Choosing moments to bound the energy of a C₂₂H₁₆ hydrocarbon with four hexagons in the Hubbard model

The molecule is C₂₂H₁₆, with the SMILES C=Cc1ccc(-c2cc3ccccc3c3ccccc23)cc1. Its 22 carbons, numbered in that order, have one π orbital each, and the 25 bonds are 1–2–…–20, 21–22, 3–22, 6–21, 7–20, 9–14 and 15–20. The Hamiltonian is H = −t Σ hᵢⱼ + U Σ nᵢ↑nᵢ↓, where hᵢⱼ = Σσ (c†ᵢσ cⱼσ + h.c.) hops along a bond. Here t = 1 and U = 2, so energies are in units of t.

E₀ is the lowest energy of this finite lattice model with 22 π electrons. Which of nine families of constraints raise a lower bound on it most cheaply?

Bounds are rounded outwards (lower ones down, upper ones up). Unless stated otherwise, gaps and percentages come from the printed numbers.

The Hückel levels are ±2.501, ±2.187, ±1.954, ±1.737, ±1.341, ±1.284, ±1.128, ±1, ±0.797, ±0.747 and ±0.466, so 22 free electrons close a shell below a gap of 0.932, at a total of −30.28. With the interaction, the best determinant found gives E₀ ≤ −19.28227, and a matrix-product state of bond dimension 200 gives E₀ ≤ −20.74094. Their difference, 1.45867, serves as the correlation energy.

A ground state makes the matrix ⟨A†B⟩ positive semidefinite for A, B in any list of operators, and has ⟨A†(Σnᵢ − 22)⟩ = 0, so the least ⟨H⟩ under these conditions is a lower bound. The first list has 1, cᵢσ, nᵢ, nᵢ↑nᵢ↓, cᵢ↑cᵢ↓, the spins Sᵢ and their adjoints. Averaging over spin rotations, particle–hole conjugation and the symmetry (4↔22, 5↔21) leaves 893 unknown moments, and the bound is −30.28229, which up to rounding is no better than dropping the interaction. No state has the optimal moments found. They make atom 2 empty, single and double with probabilities p₀ = 0.000, p₁ = 1.000 and p₂ = 0.000, for which Cauchy–Schwarz limits √(⟨h₁₂⟩² + ⟨h₂₃⟩²) to √(8p₁)(√p₀ + √p₂) = 0.00, yet they have √(1.812² + 0.827²) = 1.99.

At atom 3 the equations of motion are
  [c₃↑, H] = −c₂↑ − c₄↑ − c₂₂↑ + 2n₃↓c₃↑,
  [n₃↓c₃↑, H] = 2n₃↓c₃↑ − (n₃↓c₂↑ − S⁻₃c₂↓ + c†₂↓c₃↑c₃↓) − (n₃↓c₄↑ − S⁻₃c₄↓ + c†₄↓c₃↑c₃↓) − (n₃↓c₂₂↑ − S⁻₃c₂₂↓ + c†₂₂↓c₃↑c₃↓).
They suggest some of these nine candidates, each taken together with adjoints, spin-rotated images and i ↔ j:
- Hubbard operators: nᵢ↓cᵢ↑ on the 22 atoms
- spin-flip hops: c†ᵢ↑cⱼ↓ on the 25 bonds
- singlet pairs: cᵢ↑cⱼ↓ − cᵢ↓cⱼ↑ on the 25 bonds
- spin-dressed electrons: Sᶻᵢcⱼ↑ + S⁻ᵢcⱼ↓ on the 25 bonds
- charge-dressed electrons: nᵢcⱼ↑ on the 25 bonds
- pair-dressed holes: c†ⱼ↓cᵢ↑cᵢ↓ on the 25 bonds
- spin twists: Sᵢ×Sⱼ on the 25 bonds
- spin-dressed Hubbard operators: Sᶻᵢ(nⱼ↓ − ½)cⱼ↑ + S⁻ᵢ(nⱼ↑ − ½)cⱼ↓ on the 25 bonds
- two-site density matrices: ρ ⪰ 0 on the 25 bonds

Each round tries every candidate left. The table gives the share of the remaining gap that it closes, and in brackets the moments that it adds. Of those that close at least 2% and a third of the round's largest share, the best per added moment is kept. A row ends when its family is kept, and too large means over 3500 moments. Nothing tried in round 3 reaches 2%, so we stop there. Figures for sets whose bounds aren't printed use unrounded values.

candidate | round 1 | round 2 | round 3
Hubbard operators | 91% (283)
spin-flip hops | 3% (474) | 0% (474) | 1% (474)
singlet pairs | 41% (237) | 0% (237) | 0% (237)
spin-dressed electrons | 0% (866) | 54% (1246)
charge-dressed electrons | 56% (866) | 22% (1246) | too large
pair-dressed holes | 45% (815) | 8% (1217) | too large
spin twists | 0% (237) | 0% (237) | 1% (237)
spin-dressed Hubbard operators | 0% (926) | 23% (1246) | too large
two-site density matrices | 30% (22) | 0% (0) | 0% (0)

round | added | moments | largest block | seconds for the kept set | E₀ ≥ | gap/correlation energy
1 | Hubbard operators | 1176 | 40 | 0.9 | −21.60355 | 59%
2 | spin-dressed electrons | 2422 | 84 | 7.0 | −21.14201 | 27%

The spin-dressed electrons work together with the Hubbard operators: they raise the bound by under 0.001 in round 1, but by 0.46154 in round 2. Once the Hubbard operators are in, the gain from charge-dressed electrons falls from 5.328 to 0.192.

Here are some uncertified moments of the optima found, beside the symmetry-averaged trial state's. Spin correlations are left out where the energy needn't fix them yet.

moment | round 1 | round 2 | trial state
⟨n₁↑n₁↓⟩ | 0.118 | 0.133 | 0.144
⟨n₂↑n₂↓⟩ | 0.151 | 0.161 | 0.164
⟨n₃↑n₃↓⟩ | 0.162 | 0.179 | 0.194
⟨n₄↑n₄↓⟩ | 0.149 | 0.165 | 0.181
⟨n₅↑n₅↓⟩ | 0.149 | 0.165 | 0.181
⟨n₆↑n₆↓⟩ | 0.161 | 0.180 | 0.194
⟨n₇↑n₇↓⟩ | 0.156 | 0.176 | 0.191
⟨h₁₂⟩ | 1.578 | 1.617 | 1.658
⟨h₂₃⟩ | 0.877 | 0.823 | 0.765
⟨h₃₄⟩ | 1.095 | 1.125 | 1.158
⟨h₄₅⟩ | 1.304 | 1.308 | 1.305
⟨h₅₆⟩ | 1.103 | 1.127 | 1.162
⟨h₆₇⟩ | 0.830 | 0.801 | 0.740
⟨h₇₈⟩ | 1.222 | 1.280 | 1.365
⟨S₁·S₂⟩ | – | −0.451 | −0.455
⟨S₂·S₃⟩ | – | −0.145 | −0.086
⟨S₃·S₄⟩ | – | −0.223 | −0.197
⟨S₄·S₅⟩ | – | −0.288 | −0.256
⟨S₅·S₆⟩ | – | −0.221 | −0.198
⟨S₆·S₇⟩ | – | −0.128 | −0.074

With the multipliers checked in interval arithmetic, the families kept give −21.14201 ≤ E₀ ≤ −20.74094. For other values of U, here is the bracket with the first list and Hubbard operators. Adding the spin-flip hops, singlet pairs, spin twists or two-site density matrices closes under 0.5% of it in each case.

U | 1 | 4 | 8 | 16
E₀ ≤ | −25.107 | −14.182 | −7.965 | −4.132
E₀ ≥ | −25.398 | −16.298 | −10.538 | −5.925